Free energy of the six-state clock ferromagnet on the square lattice

The infinite square lattice has a site at each integer (x,y). Bonds join sites that differ by (1,0) or (0,1). Each site has an angle θ of 0 to 5 times 60°, and cᵢⱼ = 2cos(θᵢ − θⱼ). The Boltzmann weight has a factor (5/4)^cᵢⱼ for each bond. Z sums these weights on a box of N sites with free boundaries. Bound p = lim (ln Z)/N, which is −βf per site.

Bounds are rounded outwards (lower ones down, upper ones up). Gaps and percentages come from the printed numbers, unless stated otherwise.

The best product state found is uniform. Its mean log weight is zero, so its entropy gives p ≥ 1.7917 (Gibbs–Bogoliubov).

Order the sites by y, then x, and write the weight as a product of one factor W per site, which depends on that site and on a few earlier ones, its shield. Summing over the last site turns its W into a number R(shield), and so on backwards, so each site multiplies Z by between min R and max R. Moving a positive factor from some sites in one W to their translates in another leaves p unchanged, and can make R more even. Site 0 is the origin, and its shield is the first k of 1, 2, … = (−1,0), (0,−1), (1,−1), (2,−1), (3,−1), (−2,0). Shield states are listed up to rotations and reflections of all the spins together.

With nothing moved, only the sites that interact with site 0 matter.
W = (5/4)^(c₀₁ + c₀₂), so R(00) = 2.4414 + 2×1.5625 + 2×0.6400 + 0.4096 = 7.256, R(01) = 2×1.953 + 2 + 2×0.512 = 6.930, R(02) = 2×1.250 + 1.563 + 2×0.800 + 0.640 = 6.303, R(03) = 6 = 6.000.
Hence, rounding outwards, 6.000 ≤ e^p ≤ 7.257, and 1.791 ≤ p ≤ 1.982.

At k = 3, move factors from 1,2 to 0,3 and 2,3 to 1,0.
W = (5/4)^(c₀₁ + c₀₂) · (21/20)^(c₀₃ − c₁₂) · (95/94)^(c₀₁ − c₂₃). The 20 sums run from R(033) = 1 + 2×1.0389 + 2×1.1215 + 1.1651 ≈ 6.486 to R(020) = 1.4937 + 1.7595 + 1.2500 + 0.7539 + 0.6400 + 0.9009 = 6.798.
Hence, rounding outwards, 6.485 ≤ e^p ≤ 6.798, and 1.869 ≤ p ≤ 1.917.

At k = 4, move factors from 1,2 to 0,3; 1,3 to 0,4 and 2,3 to 1,0.
W = (5/4)^(c₀₁ + c₀₂) · (21/20)^(c₀₃ − c₁₂) · (103/102)^(c₀₄ − c₁₃) · (96/95)^(c₀₁ − c₂₃). The 112 sums run from R(0003) = 2.34797 + 2×1.43012 + 2×0.53056 + 0.32316 ≈ 6.592 to R(0100) = 2.072 + 1.934 + 0.863 + 0.412 + 0.442 + 0.990 = 6.713.
Hence, rounding outwards, 6.592 ≤ e^p ≤ 6.714, and 1.885 ≤ p ≤ 1.905.

Next, arbitrary moved factors are optimized for each side separately, the lower one by a local search. The upper bound is then the Markov entropy decomposition, which replaces the entropy per site by that of a site given its shield. Gaps are relative to Δ = p − 1.7918, the gain over uniformly random states, which is 0.103 at the midpoint of the best bounds.
k | shield states | p ≥ | p ≤ | gap/Δ | time
2 | 4 | 1.791 | 1.982 | 185% | 0.06 s
3 | 20 | 1.872 | 1.916 | 43% | 0.06 s
4 | 112 | 1.889 | 1.901 | 12% | 0.1 s
5 | 656 | 1.8907 | 1.8999 | 8.9% | 0.2 s
6 | 3,904 | 1.8936 | 1.8965 | 2.8% | 4 s

Adding (1,−1) at k = 3 divides the gap by 4.3, while adding (3,−1) at k = 5 removes 23% of it. The table's lower bounds first beat the product state's at k = 3. The Bethe approximation, 1.8901, lies 3.4% of Δ below the best lower bound. At k = 4, the upper bound is 1.982 with nothing moved, no better with one-site factors, 1.902 with pairs and 1.901 with triples, as with all factors. Leaving one site that doesn't interact with site 0 out of the k = 4 shield raises the unrounded upper bound by these shares of Δ: (1,−1) 79%, (2,−1) 14%.

The local distribution that attains the k = 6 upper bound has, uncertified, ⟨cᵢⱼ⟩ = 0.496, against 0 in the product state. With the weight (5/4)^(cᵢⱼ) changed to w^(cᵢⱼ), w = 25/21 gives p ≤ 1.8544 and w = 21/16 gives p ≤ 1.9517. As p is convex in ln w, with slope 2⟨cᵢⱼ⟩, chords to p ≥ 1.8936 prove 0.40 ≤ ⟨cᵢⱼ⟩ ≤ 0.60, averaged over bonds. For the entropy s = p − 2⟨cᵢⱼ⟩ ln(5/4) that means 1.625 ≤ s ≤ 1.718, out of ln 6 = 1.792.